Ground state of a quantum graph with three independent loops and three Dirichlet ends

The wires are AB, AC, AF, BC, BD, BE, CF, DE, DO, EO, FO of length 1. On each, the Hamiltonian is −d²/dx². At an end marked O, ψ = 0. At the vertices A to F, ψ is continuous and its outgoing slopes add up to zero. Bound the lowest level λ₁.

Bounds are rounded outwards (lower ones down, upper ones up), and the tabulated energies are rounded up. Gaps come from the printed bounds.

The total length is 11, and every point has two routes to O that share no wire, so rearrangement onto an interval gives λ₁ ≥ π²/121 ≥ 0.0815.

The torsion function w solves −w″ = 1. Its vertex values, named after the vertices, obey Σ(own − neighbour's)/ℓ = Σℓ/2, summed over a vertex's wires, of lengths ℓ:

6A − 2B − 2C − 2F = 3
−A + 4B − C − D − E = 2
−2A − 2B + 6C − 2F = 3
−2B + 6D − 2E = 3
−2B − 2D + 6E = 3
−2A − 2C + 6F = 3

So (A, B, C, D, E, F) = (57, 52, 57, 35, 35, 44)/12.

wire | ℓ | w, with x from the first end | maximum | ∫w | ∫w²
AB | 1 | 19/4 + x/12 − x²/2 | 4.753 at x = 1/12 | 37/8 | 21.41
AC | 1 | 19/4 + x/2 − x²/2 | 39/8 at x = 1/2 | 29/6 | 23.36
AF | 1 | 19/4 − 7x/12 − x²/2 | 19/4 at A | 103/24 | 18.52
BC | 1 | 13/3 + 11x/12 − x²/2 | 4.753 at x = 11/12 | 37/8 | 21.41
BD | 1 | 13/3 − 11x/12 − x²/2 | 13/3 at B | 89/24 | 13.92
BE | 1 | 13/3 − 11x/12 − x²/2 | 13/3 at B | 89/24 | 13.92
CF | 1 | 19/4 − 7x/12 − x²/2 | 19/4 at C | 103/24 | 18.52
DE | 1 | 35/12 + x/2 − x²/2 | 73/24 at x = 1/2 | 3 | 9.00
DO | 1 | 35/12 − 29x/12 − x²/2 | 35/12 at D | 37/24 | 3.09
EO | 1 | 35/12 − 29x/12 − x²/2 | 35/12 at E | 37/24 | 3.09
FO | 1 | 11/3 − 19x/6 − x²/2 | 11/3 at F | 23/12 | 4.80

For a positive function, the least value of −w″/w is a lower bound (Barta), so λ₁ ≥ 1/max w ≥ 0.2051. As a trial state, w gives λ₁ ≤ ∫w/∫w² ≈ 38.08/151.0, at most 0.2522.

A bound on λ₂ comes from the trace of the Green function. Between vertices it is the inverse R of the conductance matrix, and 24R has the lower triangle

A: 21
B: 12 16
C: 15 12 21
D: 6 8 6 13
E: 6 8 6 7 13
F: 12 8 12 4 4 16

Setting ψ = 0 at all vertices lowers no level, and reduces Σ1/λₙ by T = Σℓ(Rᵤᵤ + Rᵤᵥ + Rᵥᵥ)/3 = (49 + 57 + 49 + 49 + 37 + 37 + 49 + 33 + 13 + 13 + 16)/72 = 67/12. It leaves the lowest levels π² and π². So 1/λ₁ ≤ T + 1/π², or λ₁ ≥ 0.1759, and 1/λ₂ ≤ T + 2/π² − 1/0.2522, or λ₂ ≥ 0.549.

With more digits, the energy of w is 38.083/151.02 ≈ 0.25217, and its variance is 11/151.02 − 0.25217² ≈ 0.00925. Temple's bound is 0.25217 − 0.00925/(0.549 − 0.25217), so λ₁ ≥ 0.2210, above Barta's 0.2051. Each further step solves −v″ = w and replaces w by v. The table gives its energy and variance, and Temple's bound both with λ₂ ≥ 0.549 and with λ₂ ≥ 1.11, which an exact count of levels proves.

step | upper | variance | lower, with 0.549 | with 1.11 | smaller gap/upper | time so far
1 | 0.25218 | 0.00925 | 0.2210 | 0.2413 | 4.3% | <1 ms
2 | 0.249414 | 9.2×10⁻⁵ | 0.24910 | 0.24930 | 0.046% | 2 ms
3 | 0.2493260 | 3.82×10⁻⁶ | 0.2493132 | 0.2493215 | 0.0018% | 4 ms
4 | 0.249321846 | 1.85×10⁻⁷ | 0.24932122 | 0.24932163 | 8.7×10⁻⁵% | 6 ms